Grand potential of free fermions on the edge-decorated honeycomb lattice with two types of bond at T = 1/2

The infinite edge-decorated honeycomb lattice has sites A to E in each cell (r₁,r₂). With a bare letter meaning cell 0, the bonds of type 1 are the translates of A–B, A–C, B–D(−1,0) and C–D; those of type 2 are the translates of A–E(0,−1) and D–E. Spinless fermions hop with the one-particle matrix h, whose elements are −2 on type 1 and −1 on type 2, with site energies 1 measured from the chemical potential. With Boltzmann's constant 1, bound W = 1/2 − T ln 2 − Ω, where Ω is the grand potential per site.

Bounds are rounded outwards (lower ones down, upper ones up), and the gaps between them come from the printed numbers.

Over h's eigenvalues ε, Ω = ⟨ε⟩/2 − T⟨ln 2cosh(ε/2T)⟩. So W is the mean of g(x) = (1/2) ln cosh(√x) over the spectrum of x = h². As a sum of T ln(1 + x/ν²) over Matsubara frequencies ν, g has derivatives of alternating sign. The absolute entries of h map the site weights (2, 2, 2, 2, 1) to (11, 10, 10, 11, 5), at most 11/2 times as much, so x ≤ 121/4.

Summing the squares in a row of hᵏ gives the diagonal of h²ᵏ.
At A and D, h²: 2×2² + 2×1² = 10; h⁴: 10² + 4×4² + 2² + 1² = 169; h⁶: 2×32² + 28² + 13² + 2×12² + 2×8² + 2×4² + 3² + 2×2² = 3466; h⁸: 169² + 2×112² + 2×96² + 44² + 2×32² + 24² + 4×16² + 2×8² + 4×4² = 77857.
At B and C, h²: 2×2² + 1² = 9; h⁴: 9² + 4×4² + 2×2² = 153; h⁶: 2×32² + 25² + 2×12² + 2×8² + 2×6² + 2×2² = 3169; h⁸: 153² + 2×112² + 2×92² + 2×40² + 2×32² + 2×16² + 4×8² + 4×4² = 71505.
At E, h²: 3×1² = 3; h⁴: 3² + 6×2² = 33; h⁶: 2×13² + 7² + 4×6² + 4×4² = 595; h⁸: 2×44² + 4×40² + 33² + 4×16² + 4×8² + 4×4² = 12705.

For k = 0, 1, …, the moments mₖ = ⟨xᵏ⟩ begin 1, 41/5, 677/5, 2773, 311429/5, 7323881/5, 176730533/5, 4334922857/5. The means of (121/4 − x)xᵏ begin 441/20, 2253/20, 26457/20, 431949/20, 1677477/4, 179267469/20.

A Gauss, Radau or Lobatto rule replaces the spectrum by a few weighted nodes with the same moments up to order K, fixing none, one or both ends of x's range as nodes. The others are the roots of a polynomial that is orthogonal under the weight which vanishes at those ends. The rule integrates a Hermite interpolant of g, whose remainder has one sign, so rules with a node at 0 give lower bounds and the others upper bounds.
K = 1: Lobatto gives (441/605) g(0) + (164/605) g(121/4), so W ≥ 0.651.
   Gauss gives g(41/5), so W ≤ 1.087.
K = 2: Radau gives 0.5034 g(0) + 0.4966 g(677/41), so W ≥ 0.836.
   Radau gives 0.8770 g(751/147) + 0.1230 g(121/4) ≈ 0.692 + 0.296, so W ≤ 0.988.
K = 3: Lobatto gives 0.4118 g(0) + 0.51834 g(8819/751) + 0.06985 g(121/4) ≈ 0 + 0.7088 + 0.1679, so W ≥ 0.876.
   Gauss, from the roots of 71x² − 1732x + 4589, gives 0.7179 g(3.025) + 0.2821 g(21.37) ≈ 0.3864 + 0.5543, so W ≤ 0.941.
K = 4: Radau, from the roots of 4589x² − 140916x + 774967, gives 0.31073 g(0) + 0.49034 g(7.177) + 0.19893 g(23.53) ≈ 0 + 0.4880 + 0.4135, so W ≥ 0.901.
   Radau, from the roots of 91549x² − 1817804x + 3794559, gives 0.6476 g(2.370) + 0.3130 g(17.49) + 0.03942 g(121/4) ≈ 0.289 + 0.546 + 0.095, so W ≤ 0.930.
K = 5: Lobatto, from the roots of x² − 27.337x + 129.30, gives 0.2798 g(0) + 0.4804 g(6.084) + 0.2198 g(21.25) + 0.02004 g(121/4) ≈ 0 + 0.428 + 0.430 + 0.048, so W ≥ 0.906.
   Gauss, from the roots of 6271x³ − 230349x² + 1980713x − 2442075, gives 0.51466 g(1.476) + 0.32407 g(10.78) + 0.16127 g(24.48) ≈ 0.156 + 0.420 + 0.343, so W ≤ 0.919.

Gaps are relative to the last row's midpoint, W ≈ 0.914, and some odd K are skipped.
K | W ≥ | W ≤ | gap/W
6 | 0.9108 | 0.9168 | 0.66%
7 | 0.9123 | 0.9154 | 0.34%
8 | 0.9136 | 0.9150 | 0.15%
10 | 0.91421 | 0.91455 | 0.037%
12 | 0.914348 | 0.914433 | 0.0093%
14 | 0.914374 | 0.914398 | 0.0026%
16 | 0.9143803 | 0.9143864 | 0.00067%
18 | 0.9143820 | 0.9143837 | 0.00019%
19 | 0.91438225 | 0.91438308 | 9.1×10⁻⁵%
These rules and 20 exact moments took 0.3 s. The high-temperature series begins 41/20 − 677/120 + 2773/90 − 5294293/25200 ≈ −182.9, with growing terms. At K = 8, knowing only x ≤ 121/2 gives W ≤ 0.9152, and having no ceiling W ≤ 0.9154, which multiply the gap by 1.1 and 1.3.

The derivatives of ½√x tanh(√x/2T) and of √x alternate too. At K = 19, the first gives the energy −0.6752934 ≤ ⟨H − μN⟩ ≤ −0.6752838 per site, hence for the entropy s = (⟨H − μN⟩ − Ω)/T, 0.171324 ≤ s ≤ 0.171346. The second gives −0.7258 ≤ Ω ≤ −0.7202 at T = 0.